Choosing moments to bound the energy of an acyclic C₁₂H₁₄ non-Kekulé diradical in the Hubbard model

The molecule is C₁₂H₁₄, with the SMILES [CH2]C=C(C(=C)C=C)C(=C)C([CH2])=C. Its 12 carbons, numbered in that order, have one π orbital each, and the 11 bonds are 1–2–3–4–5, 6–7, 8–9, 10–11, 3–8, 4–6, 8–10 and 10–12. The Hamiltonian is H = −t Σ hᵢⱼ + U Σ nᵢ↑nᵢ↓, where hᵢⱼ = Σσ (c†ᵢσ cⱼσ + h.c.) hops along a bond. Here t = 1 and U = 8, so energies are in units of t.

E₀ is the lowest energy of this finite lattice model with 12 π electrons. Which of 10 families of constraints raise a lower bound on it most cheaply?

Bounds are rounded outwards (lower ones down, upper ones up), and in the table of candidates, shares between 1.5% and 2% are rounded down. Unless stated otherwise, gaps and percentages come from the printed numbers.

The Hückel levels are ±2.259, ±1.750, ±1.305, ±0.841, ±0.652 and 0 (twice), so 12 free electrons leave an open shell, with two in the two orbitals at 0, at a total of −13.61. With the interaction, the best determinant found, which breaks spin symmetry with |n↑ − n↓| up to 0.97, gives E₀ ≤ −2.695, and a Lanczos vector of spin 0 over 853,776 determinants gives E₀ ≤ −3.584. Their difference, 0.889, serves as the correlation energy.

A ground state makes the matrix ⟨A†B⟩ positive semidefinite for A, B in any list of operators, and has ⟨A†(Σnᵢ − 12)⟩ = 0, so the least ⟨H⟩ under these conditions is a lower bound. The first list has 1, cᵢσ, nᵢ, nᵢ↑nᵢ↓, cᵢ↑cᵢ↓, the spins Sᵢ and their adjoints. Averaging over spin rotations, particle–hole conjugation and the symmetry (11↔12) leaves 265 unknown moments, and the bound is −13.614, which up to rounding is no better than dropping the interaction. No state has the optimal moments found. They make atom 10 empty, single and double with probabilities p₀ = 0.000, p₁ = 1.000 and p₂ = 0.000, for which Cauchy–Schwarz limits √(⟨h₈,₁₀⟩² + ⟨h₁₀,₁₁⟩² + ⟨h₁₀,₁₂⟩²) to √(8p₁)(√p₀ + √p₂) = 0.00, yet they have √(0.698² + 1.323² + 1.323²) = 2.00.

At atom 3 the equations of motion are
  [c₃↑, H] = −c₂↑ − c₄↑ − c₈↑ + 8n₃↓c₃↑,
  [n₃↓c₃↑, H] = 8n₃↓c₃↑ − (n₃↓c₂↑ − S⁻₃c₂↓ + c†₂↓c₃↑c₃↓) − (n₃↓c₄↑ − S⁻₃c₄↓ + c†₄↓c₃↑c₃↓) − (n₃↓c₈↑ − S⁻₃c₈↓ + c†₈↓c₃↑c₃↓).
They suggest some of these 10 candidates, each taken together with adjoints, spin-rotated images and i ↔ j:
- Hubbard operators: nᵢ↓cᵢ↑ on the 12 atoms
- hops: Σσ c†ᵢσ cⱼσ on the 11 bonds
- spin-flip hops: c†ᵢ↑cⱼ↓ on the 11 bonds
- spin-dressed electrons: Sᶻᵢcⱼ↑ + S⁻ᵢcⱼ↓ on the 11 bonds
- pair-dressed holes: c†ⱼ↓cᵢ↑cᵢ↓ on the 11 bonds
- electron triples: cᵢ↑cᵢ↓cⱼ↑ on the 11 bonds
- exchange operators: Sᵢ·Sⱼ on the 11 bonds
- distant spin dressings: Sᶻᵢcₖ↑ + S⁻ᵢcₖ↓ on the 14 pairs i, k two bonds apart
- distant pair dressings: c†ₖ↓cᵢ↑cᵢ↓ on the 14 pairs i, k two bonds apart
- three-site density matrices: ρ ⪰ 0 on the 14 connected triples

Each round tries every candidate left. The table gives the share of the remaining gap that it closes, and in brackets the moments that it adds. Of those that close at least 2% and a third of the round's largest share, the best per added moment is kept. A row ends when its family is kept. We stop after six rounds. Figures for sets whose bounds aren't printed use unrounded values.

candidate | round 1 | round 2 | round 3 | round 4 | round 5 | round 6
Hubbard operators | 89% (81)
hops | 71% (183) | 0% (183) | 0% (183) | 3% (132) | 0.4% (132) | 0.4% (132)
spin-flip hops | 4% (92) | 0% (92) | 18% (92) | 0% (66) | 0% (66) | 2% (66)
spin-dressed electrons | 0% (180) | 59% (261)
pair-dressed holes | 66% (158) | 5% (249) | 1% (406) | 20% (330)
electron triples | 0% (114) | 0% (104) | 0% (104) | 1% (66) | 1% (66) | 1% (66)
exchange operators | 0% (137) | 0% (137) | 0% (137) | 0% (99) | 0% (99) | 0% (99)
distant spin dressings | 0% (249) | 22% (360) | 69% (563) | 18% (538) | 20% (685)
distant pair dressings | 0% (272) | 1% (383) | 0.4% (583) | 1.6% (533) | 4% (708) | 6% (911)
three-site density matrices | 89% (465) | 35% (430) | 66% (367)

round | added | moments | largest block | seconds for the kept set | E₀ ≥ | gap/correlation energy
1 | Hubbard operators | 346 | 22 | 0.1 | −4.672 | 122%
2 | spin-dressed electrons | 607 | 42 | 0.4 | −4.030 | 50%
3 | three-site density matrices | 974 | 42 | 2.0 | −3.737 | 17%
4 | pair-dressed holes | 1304 | 62 | 3.4 | −3.707 | 14%
5 | distant spin dressings | 1989 | 87 | 7.2 | −3.682 | 11%
6 | spin-flip hops | 2055 | 87 | 8.1 | −3.680 | 11%

The spin-dressed electrons work together with the Hubbard operators: they raise the bound by under 0.001 in round 1, but by 0.642 in round 2. Once the Hubbard operators are in, the gain from three-site density matrices falls from 8.944 to 0.383. Leaving one family out of the final set multiplies its gap by 6.6 (Hubbard operators), 4.4 (spin-dressed electrons), 1.38 (three-site density matrices), 1.29 (pair-dressed holes), 1.28 (distant spin dressings) and 1.02 (spin-flip hops).

Here are some uncertified moments of the optima found, beside the symmetry-averaged trial state's. Spin correlations are left out where the energy needn't fix them yet.

moment | round 1 | round 2 | round 6 | trial state
⟨n₁↑n₁↓⟩ | 0.024 | 0.023 | 0.023 | 0.024
⟨n₂↑n₂↓⟩ | 0.042 | 0.040 | 0.039 | 0.038
⟨n₃↑n₃↓⟩ | 0.052 | 0.051 | 0.049 | 0.045
⟨n₄↑n₄↓⟩ | 0.056 | 0.052 | 0.050 | 0.048
⟨n₅↑n₅↓⟩ | 0.021 | 0.022 | 0.022 | 0.023
⟨h₁₂⟩ | 0.831 | 0.773 | 0.756 | 0.785
⟨h₂₃⟩ | 0.716 | 0.635 | 0.573 | 0.509
⟨h₃₄⟩ | 0.667 | 0.614 | 0.574 | 0.490
⟨h₃₈⟩ | 0.672 | 0.615 | 0.595 | 0.528
⟨h₄₅⟩ | 0.776 | 0.722 | 0.714 | 0.746
⟨S₁·S₂⟩ | – | −0.573 | −0.549 | −0.582
⟨S₂·S₃⟩ | – | −0.416 | −0.335 | −0.277
⟨S₃·S₄⟩ | – | −0.396 | −0.311 | −0.252
⟨S₃·S₈⟩ | – | −0.397 | −0.330 | −0.290

The mean occupations per one-electron orbital, each rounded on its own, are:

level | round 1 | round 2 | round 6 | trial state
−2.259 | 1.749 | 1.659 | 1.614 | 1.594
−1.750 | 1.659 | 1.580 | 1.538 | 1.525
−1.305 | 1.546 | 1.501 | 1.477 | 1.464
−0.841 | 1.387 | 1.379 | 1.373 | 1.364
−0.652 | 1.310 | 1.327 | 1.340 | 1.336
0.000 | 1.000 | 1.000 | 1.000 | 1.000
0.652 | 0.690 | 0.673 | 0.660 | 0.664
0.841 | 0.612 | 0.621 | 0.628 | 0.636
1.305 | 0.454 | 0.499 | 0.523 | 0.536
1.750 | 0.342 | 0.420 | 0.462 | 0.475
2.259 | 0.251 | 0.341 | 0.386 | 0.406

With the multipliers checked in interval arithmetic, the families kept give −3.680 ≤ E₀ ≤ −3.584. For other values of U, here is the bracket with the first list and Hubbard operators, and the share of it that one more family closes.

U | 1 | 2 | 4 | 16
E₀ ≤ | −11.067 | −9.031 | −6.231 | −1.869
E₀ ≥ | −11.390 | −9.662 | −7.261 | −2.615
hops | 0% | 0% | 0% | 0%
spin-flip hops | 0% | 0% | 0% | 0%
spin-dressed electrons | 61% | 60% | 58% | 62%
pair-dressed holes | 12% | 10% | 8% | 2%
electron triples | 0% | 0% | 0% | 0%
exchange operators | 0% | 0% | 0% | 0%
distant spin dressings | 53% | 46% | 34% | 11%
distant pair dressings | 14% | 7% | 3% | 0.1%
three-site density matrices | 31% | 29% | 31% | 38%